Solvable potentials from below for a well between two plateaus

(a) A particle on the line has H = −d²/dx² + V with V = −2 tanh⁴x + 4 tanh³x + 60 tanh²x (ħ²/2m = 1). E₀ < E₁ < … are its levels. Bound the first levels from below, each by its own solvable potential, and enclose the spacing E₁ − E₀.
(b) As in (a), with V = −4 tanh⁴x + 4 tanh³x + 60 tanh²x.

Bounds are rounded outwards (lower ones down, upper ones up). Percentages and bounds on E₁ − E₀ come from the rounded numbers as printed.

(a) Put t = tanh x ∈ (−1, 1), so that t′ = 1 − t² and V = −2t⁴ + 4t³ + 60t², which tends to 54 on the left and 62 on the right.

By the min–max principle, V ≥ V₀ + C everywhere puts each level at least C above the matching level of V₀. The best V₀ can differ for each n.

Level n = 0. The Rosen–Morse potential V₀ = 5451t²/100 + 69t/125 has levels eₙ = 5451/100 − (69/10 − n)² − (4761/62500)/(69/10 − n)² while 69/10 − n > √690/50, and a continuum from 26979/500. Since
  V − V₀ + 1/20 = −2t⁴ + 4t³ + 549t²/100 − 69t/125 + 1/20 = (t − 1/20)²[(t + 1)(29/5 − 2t) + 3/40] + (13t/500 + 113/3200) ≥ 0
min–max gives E₀ ≥ 8623/1250 − 1/20 = 17121/2500.

Level n = 1. The Rosen–Morse potential V₀ = 56t² + 7t/3 has levels eₙ = 56 − (7 − n)² − (49/36)/(7 − n)² while 7 − n > √42/6, and a continuum from 161/3. Since
  V − V₀ + 1/3 = −2t⁴ + 4t³ + 4t² − 7t/3 + 1/3 = (t − 1/4)²[(t + 1)(5 − 2t) + 17/72] + (7/18)(t + 1/8)² ≥ 0
min–max gives E₁ ≥ 25871/1296 − 1/3 = 25439/1296.

Level n = 2. The Rosen–Morse potential V₀ = 56t² + 7t/4 has levels eₙ = 56 − (7 − n)² − (49/64)/(7 − n)² while 7 − n > √14/4, and a continuum from 217/4. Since
  V − V₀ + 1/4 = −2t⁴ + 4t³ + 4t² − 7t/4 + 1/4 = (t + 1)[4(t − 1/4)² + 2t²(1 − t)] ≥ 0
min–max gives E₂ ≥ 49551/1600 − 1/4 = 49151/1600.

Upper bounds. The eigenvalues of H on any two-dimensional subspace, its Ritz values, lie above E₀ and E₁ in turn. Take φ = (sech x)^(19/3) and the orthogonal χ = tφ. Matrix elements are taken as (g, Hh) = ∫(g′h′ + Vgh). Averaging over the normalized φ², (n + 38/3)⟨tⁿ⁺¹⟩ = n⟨tⁿ⁻¹⟩, so ⟨t⟩ = 0, ⟨t²⟩ = 3/41, ⟨t³⟩ = 0, ⟨t⁴⟩ = 27/1927, ⟨t⁵⟩ = 0 and ⟨t⁶⟩ = 405/102131. Then
  (φ, Hφ) = ⟨−2t⁴ + 4t³ + 901t²/9⟩ = −54/1927 + 901/123 = 42185/5781
  (φ, Hχ) = ⟨−2t⁵ + 4t⁴ + 958t³/9 − 19t/3⟩ = 108/1927
  (χ, Hχ) = ⟨−2t⁶ + 4t⁵ + 1024t⁴/9 − 44t²/3 + 1⟩ = −810/102131 + 3072/1927 − 44/41 + 1 = 154533/102131
  ‖χ‖² = ⟨t²⟩ = 3/41
The Ritz values solve (E − 42185/5781)(E − 51511/2491) = 3888/90569, so E₀ ≤ 4285829/306393 − √((2050024/306393)² + 3888/90569) < 7.30 and E₁ ≤ 4285829/306393 + √((2050024/306393)² + 3888/90569) < 20.69.

So 6.84 ≤ E₀ ≤ 7.30 and 19.62 ≤ E₁ ≤ 20.69, which gives 12.32 ≤ E₁ − E₀ ≤ 13.85. Numerically (not certified) the levels are 7.237, 20.653 and 31.959, so the lower bounds 6.84, 19.62 and 30.71 miss by 3.0%, 7.7% and 9.3% of the first spacing.

(b) Put t = tanh x ∈ (−1, 1), so that t′ = 1 − t² and V = −4t⁴ + 4t³ + 60t², which tends to 52 on the left and 60 on the right.

Level n = 0. The Rosen–Morse potential V₀ = 837t²/16 + 27t/40 has levels eₙ = 837/16 − (27/4 − n)² − (729/6400)/(27/4 − n)² while 27/4 − n > 3√15/20, and a continuum from 4131/80. Since
  V − V₀ + 1/30 = −4t⁴ + 4t³ + 123t²/16 − 27t/40 + 1/30 = (t − 1/24)²[(t + 1)(23/3 − 4t) + 1/3] + (7/360 − 127t/8640) ≥ 0
min–max gives E₀ ≥ 2699/400 − 1/30 = 8057/1200.

Level n = 1. The Rosen–Morse potential V₀ = 56t² + 7t/2 has levels eₙ = 56 − (7 − n)² − (49/16)/(7 − n)² while 7 − n > √7/2, and a continuum from 105/2. Since
  V − V₀ + 37/54 = −4t⁴ + 4t³ + 4t² − 7t/2 + 37/54 = (t − 1/3)²(t + 1)(16/3 − 4t) + (5/54)(1 − t) ≥ 0
min–max gives E₁ ≥ 11471/576 − 37/54 = 33229/1728.

Level n = 2. The Rosen–Morse potential V₀ = 56t² + 7t/2 has levels eₙ = 56 − (7 − n)² − (49/16)/(7 − n)² while 7 − n > √7/2, and a continuum from 105/2. Since
  V − V₀ + 3/4 = −4t⁴ + 4t³ + 4t² − 7t/2 + 3/4 = (t − 1/3)²(t + 1)(16/3 − 4t) + (17/108 − 5t/54) ≥ 0
min–max gives E₂ ≥ 12351/400 − 3/4 = 12051/400.

Upper bounds. Take φ = sech⁶x and the orthogonal χ = tφ. Averaging over the normalized φ², (n + 12)⟨tⁿ⁺¹⟩ = n⟨tⁿ⁻¹⟩, so ⟨t⟩ = 0, ⟨t²⟩ = 1/13, ⟨t³⟩ = 0, ⟨t⁴⟩ = 1/65, ⟨t⁵⟩ = 0 and ⟨t⁶⟩ = 1/221. Then
  (φ, Hφ) = ⟨−4t⁴ + 4t³ + 96t²⟩ = −4/65 + 96/13 = 476/65
  (φ, Hχ) = ⟨−4t⁵ + 4t⁴ + 102t³ − 6t⟩ = 4/65
  (χ, Hχ) = ⟨−4t⁶ + 4t⁵ + 109t⁴ − 14t² + 1⟩ = −4/221 + 109/65 − 14/13 + 1 = 1748/1105
  ‖χ‖² = ⟨t²⟩ = 1/13
The Ritz values solve (E − 476/65)(E − 1748/85) = 16/325, so E₀ ≤ 15408/1105 − √((7316/1105)² + 16/325) < 7.32 and E₁ ≤ 15408/1105 + √((7316/1105)² + 16/325) < 20.57.

So 6.71 ≤ E₀ ≤ 7.32 and 19.22 ≤ E₁ ≤ 20.57, which gives 11.90 ≤ E₁ − E₀ ≤ 13.86. Numerically (not certified) the levels are 7.215, 20.539 and 31.662, so the lower bounds 6.71, 19.22 and 30.12 miss by 3.8%, 9.9% and 12% of the first spacing.